Anticommutators of three-fermion operators for the Hubbard model on an infinite decorated chain of three sites per cell

The number of electrons is free. h is the hopping below for each spin, plus U(n↑ − ½)(n↓ − ½) on each site of one cell. H is the sum of h over all shifts of the site numbers by multiples of 3. Enclose the ground-state energy per cell, e₀, for
  (a) the hopping (−c₁†c₃ − 3c₁†c₅ − c₂†c₃ − 3c₂†c₆ − 4c₃†c₄ + h.c.), with U = 8
  (b) the hopping (−c₁†c₃ − c₁†c₅ − c₂†c₃ − 2c₂†c₆ − c₃†c₄ + h.c.), with U = 8
  (c) the hopping (−3c₁†c₃ − c₁†c₅ − 2c₂†c₃ − c₂†c₆ − 2c₃†c₄ + h.c.), with U = 24
  (d) the hopping (−2c₁†c₃ − 4c₁†c₅ − 2c₂†c₃ − 4c₂†c₆ − 4c₃†c₄ + h.c.), with U = 24, 24, 8 site by site

Bounds are rounded outwards (lower ones down, upper ones up). Percentages come from the rounded numbers as printed.

(a) For the annihilator χ of one site and spin, let ζ = 2n − 1 for the opposite spin there. Let η be (U/8)ζχ plus each neighbour's annihilator times a share of that bond's hopping. Then η†η + ηη† is the number r², the sum of the squared coefficients. With A = rχ + η and B = rχ − η, A†A + BB† = 2r(r + K), where K is the site's shares of the bonds plus half its interaction. So K ≥ −r. Take, for one translate of each site,
  at c₄, η = ζc₄ − 2c₃ − (1/2)c₆ − (3/2)c₈, r² = 1 + 4 + 1/4 + 9/4 = 15/2
  at c₅, η = ζc₅ − (3/2)c₁ − (1/2)c₆ − c₉, r² = 1 + 9/4 + 1/4 + 1 = 9/2
  at c₆, η = ζc₆ − 2c₂ − (1/2)c₄ − (1/2)c₅ − 2c₇, r² = 1 + 4 + 1/4 + 1/4 + 4 = 19/2
Each bond's two shares add up to its hopping, so H is the sum of the K over sites and spins, and e₀ ≥ −2(√30/2 + 3√2/2 + √38/2) = −3√2 − √30 − √38 ≥ −15.8843.

For an upper bound, use a product of dimers, between which hopping has mean 0. A dimer with hopping t and repulsions U and U′ has the ground-state energy −√(4t² + (U + U′)²/16), and a lone electron has −U/4. Take the dimers 4–8, 5–9 and 6–7, repeated every six sites. Averaging over two cells, e₀ ≤ (−√(36 + 16) − √(36 + 16) − √(64 + 16))/2 = −2√5 − 2√13 ≤ −11.6832.

Hence −15.8843 ≤ e₀ ≤ −11.6832, a gap of 74% of the trial energy's depth below the level of separate atoms (at −6).

(b) Take, for one translate of each site,
  at c₄, η = ζc₄ − (1/2)c₃ − (1/2)c₆ − (1/2)c₈, r² = 1 + 1/4 + 1/4 + 1/4 = 7/4
  at c₅, η = ζc₅ − (1/2)c₁ − (1/2)c₆ − c₉, r² = 1 + 1/4 + 1/4 + 1 = 5/2
  at c₆, η = ζc₆ − c₂ − (1/2)c₄ − (1/2)c₅ − (1/2)c₇, r² = 1 + 1 + 1/4 + 1/4 + 1/4 = 11/4
So e₀ ≥ −2(√7/2 + √10/2 + √11/2) = −√7 − √10 − √11 ≥ −9.1247.

Take the dimer 2–6 in every cell, and one electron on each remaining site. Then e₀ ≤ −√(16 + 16) − 2 = −2 − 4√2 ≤ −7.6568.

Hence −9.1247 ≤ e₀ ≤ −7.6568, a gap of 89% of the trial energy's depth below the level of separate atoms (at −6).

(c) Take, for one translate of each site,
  at c₄, η = 3ζc₄ − c₃ − (3/2)c₆ − (1/2)c₈, r² = 9 + 1 + 9/4 + 1/4 = 25/2
  at c₅, η = 3ζc₅ − (1/2)c₁ − c₆ − (1/2)c₉, r² = 9 + 1/4 + 1 + 1/4 = 21/2
  at c₆, η = 3ζc₆ − (1/2)c₂ − (3/2)c₄ − c₅ − c₇, r² = 9 + 1/4 + 9/4 + 1 + 1 = 27/2
So e₀ ≥ −2(5√2/2 + √42/2 + 3√6/2) = −5√2 − 3√6 − √42 ≥ −20.9003.

Take the dimer 1–3 in every cell, and one electron on each remaining site. Then e₀ ≤ −√(36 + 144) − 6 = −6 − 6√5 ≤ −19.4164.

Hence −20.9003 ≤ e₀ ≤ −19.4164, a gap of 105% of the trial energy's depth below the level of separate atoms (at −18).

(d) Take, for one translate of each site,
  at c₄, η = 3ζc₄ − (5/2)c₃ − (3/2)c₆ − 2c₈, r² = 9 + 25/4 + 9/4 + 4 = 43/2
  at c₅, η = 3ζc₅ − 2c₁ − (3/2)c₆ − (5/2)c₉, r² = 9 + 4 + 9/4 + 25/4 = 43/2
  at c₆, η = ζc₆ − (3/2)c₂ − (1/2)c₄ − (1/2)c₅ − (3/2)c₇, r² = 1 + 9/4 + 1/4 + 1/4 + 9/4 = 6
So e₀ ≥ −2(√86/2 + √86/2 + √6) = −2√6 − 2√86 ≥ −23.4463.

Take the dimers 1–5, 2–6 and 3–4, repeated every six sites. Averaging over two cells, e₀ ≤ (−√(64 + 144) − √(64 + 64) − √(64 + 64))/2 = −8√2 − 2√13 ≤ −18.5248.

Hence −23.4463 ≤ e₀ ≤ −18.5248, a gap of 109% of the trial energy's depth below the level of separate atoms (at −14).